Weighted Anderson clusters for a spin-½ Heisenberg strip with four sites, one triangle and one pentagon per cell

Each cell n ∈ ℤ has spins aₙ, bₙ, cₙ and dₙ of length ½ (ħ = 1), and

H = Σₙ [aₙ·bₙ + aₙ·cₙ + bₙ·cₙ + aₙ·dₙ + dₙ·bₙ₊₁ + bₙ·aₙ₊₁].

Bound the ground-state energy per cell, e, by sharing each coupling among its copies in a finite cluster, equally and then optimally.

Gaps come from the printed, rounded bounds.

If the translates of K add up to H, then e is at least K's lowest level. All bounds are verified and rounded outwards. On the consecutive sites a₁, b₁, c₁, d₁, a₂, b₂ (written a₁…b₂), equal shares give

K = (1/2) (a₁·b₁ + a₂·b₂) + a₁·c₁ + b₁·c₁ + a₁·d₁ + d₁·b₂ + b₁·a₂.

The sectors of K begin at −2.5161 for total spin 0 (5 multiplets), −1.947 for 1 (9), −0.411 for 2 (5) and 1.5 for 3 (1). The lowest is a root of 8λ⁴ + 24λ³ + 6λ² − 11λ − 4. So e ≥ −2.517.

The lowest multiplet has ⟨a₁·b₁⟩ = 0.16 and ⟨a₂·b₂⟩ = −0.28. To first order, moving part of a positive coupling to a copy with a higher mean raises the level. Optimizing and rounding gives

K = a₁·b₁ + a₁·c₁ + b₁·c₁ + a₁·d₁ + d₁·b₂ + b₁·a₂.

The sectors of K begin at −2.3835 for total spin 0, −2.015 for 1, −0.696 for 2 and 1.5 for 3. The lowest is a root of 16λ⁴ + 48λ³ + 16λ² − 20λ − 5. So e ≥ −2.384.

Matrix-product states of bond dimension χ give e ≤ −1.400 (χ = 2), −1.700 (χ = 4), −1.741 (χ = 8), −1.779 (χ = 16), −1.788 (χ = 32) and −1.790 (χ = 48). For 12 of the 30 clusters tried, picked by their results, the table has the lower bound with equal shares, that level's total spin, and the bound with optimized shares. A gap is the distance to −1.790 as a fraction of |e| ≈ 1.790.

cluster | spins | states | equal shares | total spin | gap | optimized | gap | time
d₁…a₃ | 6 | 64 | −2.129 | 1 | 19% | −2.129 | 19% | 0.01 s
d₁…b₃ | 7 | 128 | −2.325 | ½ | 30% | −2.083 | 16% | 0.04 s
b₁…a₃ | 8 | 256 | −2.277 | 0 | 27% | −2.021 | 13% | 0.04 s
a₁…a₃ | 9 | 512 | −1.985 | ½ | 11% | −1.926 | 7.6% | 0.08 s
b₁…b₃ | 9 | 512 | −2.351 | ½ | 31% | −1.962 | 9.6% | 0.1 s
c₁…c₃ | 9 | 512 | −2.107 | degenerate | 18% | −2.058 | 15% | 0.07 s
d₁…d₃ | 9 | 512 | −2.014 | ½ | 13% | −1.939 | 8.3% | 0.06 s
d₁…a₄ | 10 | 1024 | −1.992 | 1 | 11% | −1.913 | 6.9% | 0.2 s
d₁…b₄ | 11 | 2048 | −2.112 | ½ | 18% | −1.890 | 5.6% | 0.2 s
b₁…a₄ | 12 | 4096 | −2.110 | 1 | 18% | −1.874 | 4.7% | 0.5 s
a₁…a₄ | 13 | 8192 | −1.920 | ½ | 7.3% | −1.859 | 3.9% | 0.9 s
a₁…b₄ | 14 | 16384 | −2.027 | 0 | 13% | −1.852 | 3.5% | 3 s

So −1.852 ≤ e ≤ −1.790. The lower bound comes from the row a₁…b₄, by a separate certificate that is not printed. Optimized, d₁…a₄ already beats the −1.920 of 13 spins with equal shares. The cluster c₁…c₃, which cuts a₁·c₁, b₁·c₁, a₁·d₁, b₁·a₂ on the left and a₃·d₃, b₃·a₄ on the right, leaves an optimized gap of 0.268, which is 2.0 times the 0.136 of a₁…a₃, which cuts d₀·b₁, b₀·a₁ on the left and a₃·b₃, a₃·c₃, a₃·d₃, d₂·b₃ on the right.

On a₁…b₄, the rounded shares below, listed from left to right, prove e ≥ −1.853. This cluster's −1.852 in the table above uses the shares before rounding. At the optimum, some state of the lowest level gives all copies of a term one mean. The means are uncertified.

term | copies' means at equal shares | new shares | common mean at the optimum | trial state
aₙ·bₙ | 0.04, −0.003, 0.13, −0.37 | 0.03, 0.5, 0.48, −0.01 | −0.032 | −0.024
aₙ·cₙ | −0.15, −0.04, −0.47 | 0.05, 0.49, 0.46 | −0.302 | −0.199
bₙ·cₙ | −0.58, −0.60, −0.33 | 0.04, 0.49, 0.47 | −0.293 | −0.409
aₙ·dₙ | −0.64, −0.55, −0.40 | 0.14, 0.51, 0.35 | −0.435 | −0.485
dₙ·bₙ₊₁ | −0.26, −0.29, −0.51 | 0.4, 0.5, 0.1 | −0.442 | −0.366
bₙ·aₙ₊₁ | −0.35, −0.24, −0.50 | 0.24, 0.54, 0.22 | −0.348 | −0.308

Periodic rings have the uncertified energies per cell −1.5000 for 2 cells (above [−1.852, −1.790]), −1.8142 for 3 (inside) and −1.8333 for 4 (inside).

With coupling J on bₙ·aₙ₊₁, the cluster a₁…b₂ has these rounded best shares. The upper bounds use χ ≤ 16.

J | equal-share bound | shares of aₙ·bₙ | e ≥ | e ≤
0.25 | −2.145 | 1, 0 | −1.845 | −1.643
0.5 | −2.242 | 1, 0 | −2.018 | −1.667
1.5 | −2.845 | 1, 0 | −2.755 | −1.957
2 | −3.194 | 1, 0 | −3.128 | −2.186